Error bounds on the C6–C7 π bond order in [CH₂CHCHCHCHCHCH₂]⁺

C₇H₉⁺ is the planar all-trans zigzag CH₂–CH–CH–CH–CH–CH–CH₂, numbered 1 to 7 in that order. Its chain bonds lie in the yz plane at ±30° to +y, with the even atoms towards +z, and all its angles are 120°. Its bonds, and their symmetric copies, are C1–C2 = 1.36, C2–C3 = 1.43, C3–C4 = 1.40 and C–H = 1.09 Å. Ĥ is the Coulomb Hamiltonian of 6 π electrons (44 more are frozen) in 7 orbitals: π₁² π₂² π₃² of Hartree–Fock (RHF) in cc-pVDZ, and the 4 virtual π combinations closest to the STO-3G space. Its rounded integrals define a finite-basis problem, not the continuum one. Energies are in mEh, with totals counted from E(RHF) = −270.042 Eh. The Fock levels are π₁ −650 (27% on C4), π₂ −584 (26% each on C2 and C6), π₃ −491 (28% on C4), π₄ −110 (32% each on C3 and C5), π₅ 50, π₆ 163 (24% each on C2 and C6) and π₇ 228 (22% on C4). Percentages are uncertified weights of orbitals on atoms and, below, of vectors in excitations i → a of the RHF determinant (only the largest are listed).

ψ is the lowest of 254 ¹A₁ states (in C₂v), and A is the C6–C7 π bond order, ½(u†v + v†u) summed over spin, for their atomic p_x orbitals u and v, averaged over its C₂v images. Operators are projected on these states. Atomic orbitals are the valence STO-3G functions, projected on the active orbitals and Löwdin-orthogonalized. Enclose ⟨A⟩ in ψ from the means E, a and standard deviations σ, Δ of Ĥ, A in trial states φ: Ritz vectors in the Hartree–Fock determinant's Krylov spaces. A sharp floor under the second level may be used. Bounds are rounded outwards. Widths are taken from the printed bounds; other table entries, intermediate steps and diagnostics use unrounded values.

As an exception, ratios quoted in the text come from the printed numbers. Bounds on sin θ are rounded up, and the worst-case cos θ down.

The one-electron matrix of A has the rounded eigenvalues −0.25 (×2), 0 (×3), 0.25 (×2). Filling the unrounded ones from either end with 3 pairs gives A₋ = −1 ≤ A ≤ A₊ = 1. Shell by shell, RHF gives 2×0.0706 (π₁) + 2×0.1981 (π₂) + 2×0.1634 (π₃) ≈ 0.864. The determinant's Δ² = 2×0.110² (π₂ → π₄) + 2×0.0499² (π₁ → π₅) + 2×0.0303² (π₃ → π₇) + 2×0.0282² (π₃ → π₅) + … ≈ 0.181², and its σ² = 230² is 10% π₂ π₃ → π₅ π₆, 8.5% π₁ π₃ → π₅ π₇ and 6.5% π₃² → π₅². The second ¹A₁ level (43% π₂ → π₄), rounded down, is β = 171. A verified Cholesky factorization of Ĥ − β plus a rank-one term proves that only ψ lies below it (this step needs the whole matrix, and is not timed below).

Write ψ = φ cos θ + χ sin θ, with χ ⊥ φ. Any admixture of levels above β adds to the spread of φ's energy, so (Temple, Eckart) tan θ ≤ σ/(β − E), which for Krylov 2 is 86.58/(171 + 60.2): at worst, sin θ = 0.351 and cos θ = 0.9363. If B ⪰ 0 has mean b in φ, Cauchy–Schwarz gives ⟨B⟩ ≥ ⟨ψ|B|φ⟩²/b ≥ (b cos θ − Δ sin θ)²/b for a positive bracket (Weinhold). Here a = 0.829 and Δ = 0.2421. For B = A + 1 the bracket is 1.829×0.9363 − 0.2421×0.351 = 1.628, so ⟨A⟩ ≥ −1 + 1.628²/1.829 ≈ 0.44. For B = 1 − A the bracket is 0.171×0.9363 − 0.2421×0.351 = 0.075, so ⟨A⟩ ≤ 1 − 0.075²/0.171 ≈ 0.97.

The same steps for each trial state, with the milliseconds taken to find it, give:
φ | dimension | ms | E | σ | a | Δ | sin θ ≤ | lower | upper
RHF | 1 | <0.1 | 0.0 | 230 | 0.864 | 0.181 | 0.802 | −0.50 | A₊
Krylov 2 | 2 | 0.3 | −60.2 | 86.6 | 0.829 | 0.242 | 0.351 | 0.44 | 0.97
Krylov 4 | 4 | 0.4 | −67.1 | 23.9 | 0.816 | 0.268 | 0.0999 | 0.74 | 0.87
Krylov 6 | 6 | 0.6 | −67.7 | 8.10 | 0.817 | 0.267 | 0.0340 | 0.796 | 0.835
Krylov 8 | 8 | 0.7 | −67.8 | 2.68 | 0.817 | 0.267 | 0.0113 | 0.810 | 0.823
Krylov 12 | 12 | 1 | −67.8 | 0.329 | 0.8163 | 0.268 | 0.00138 | 0.8155 | 0.8171
Krylov 16 | 16 | 1 | −67.8 | 0.0315 | 0.81621 | 0.268 | 0.000133 | 0.81613 | 0.81628

The RHF value, 0.8640904, is first excluded by Krylov 6, and Krylov 16 proves that correlation in this space lowers ⟨A⟩ by 0.04781 to 0.04797. The width at Krylov 16 is 0.31% of 0.0479, the distance from RHF's 0.8641 to the uncertified true 0.8162.

Diagonalization (uncertified) gives E₀ = −67.76 and ⟨A⟩ = 0.816200, and locates the slack. For some of the trial states, the table compares the bound on sin θ that an exact E₀ would allow with the true value, and then shows what the error χ is made of and how much it changes ⟨A⟩:
φ | E − E₀ | Eckart's √((E − E₀)/(β − E₀)) | true sin θ | χ | unsigned cosine of χ and (A − a)φ | linear term, sin 2θ ⟨χ, Aφ⟩ | ⟨A⟩ − a
Krylov 2 | 7.6 | 0.18 | 0.11 | 49% doubles | 0.090 | −0.0048 | −0.012
Krylov 4 | 0.70 | 0.055 | 0.041 | 51% singles | 0.053 | 0.0012 | 0.00047
Krylov 6 | 0.072 | 0.018 | 0.013 | 57% doubles | 0.084 | −0.00057 | −0.00063
Krylov 8 | 0.0083 | 0.0059 | 0.0045 | 61% doubles | 0.24 | −0.00057 | −0.00058
Krylov 12 | 0.00016 | 0.00082 | 0.00066 | 69% singles | 0.38 | −0.00014 | −0.00014

At Krylov 4, the bound on sin θ is 2.4 times the truth: it allows for an error only 239 above E₀, while the root-mean-square excitation is 577. For Krylov 4, (A − a)φ is 54% doubles and χ mainly singles, and taking the two as parallel overstates the linear term 19-fold.

With Krylov 16's sin θ ≤ 0.000133, the same quantity at some other places (* averaged over equivalent places) is bounded too:
place | range | RHF | a | Δ | lower | upper
C2–C3* | [−1, 1] | 0.4715 | 0.45566 | 0.316 | 0.45557 | 0.45575
C3–C4* | [−0.71, 0.71] | 0.6634 | 0.64179 | 0.198 | 0.64173 | 0.64184

This proves the order C2–C3 < C3–C4 < C6–C7.

Varying C1–C2, with new orbitals, Krylov 16 gives:
C1–C2 | β − E | σ | sin θ ≤ | range | a | Δ | lower | upper
1.20 Å | 286 | 0.0191 | 6.70×10⁻⁵ | [−1, 1] | 0.864303 | 0.234 | 0.864271 | 0.864335
1.36 Å | 239 | 0.0315 | 0.000133 | [−1, 1] | 0.81621 | 0.268 | 0.81613 | 0.81628
1.50 Å | 198 | 0.0555 | 0.000281 | [−1, 1] | 0.77076 | 0.293 | 0.77059 | 0.77093
1.60 Å | 173 | 0.0861 | 0.000497 | [−1, 1] | 0.73713 | 0.309 | 0.73682 | 0.73744

So ⟨A⟩ falls at each step from 1.20 Å to 1.60 Å.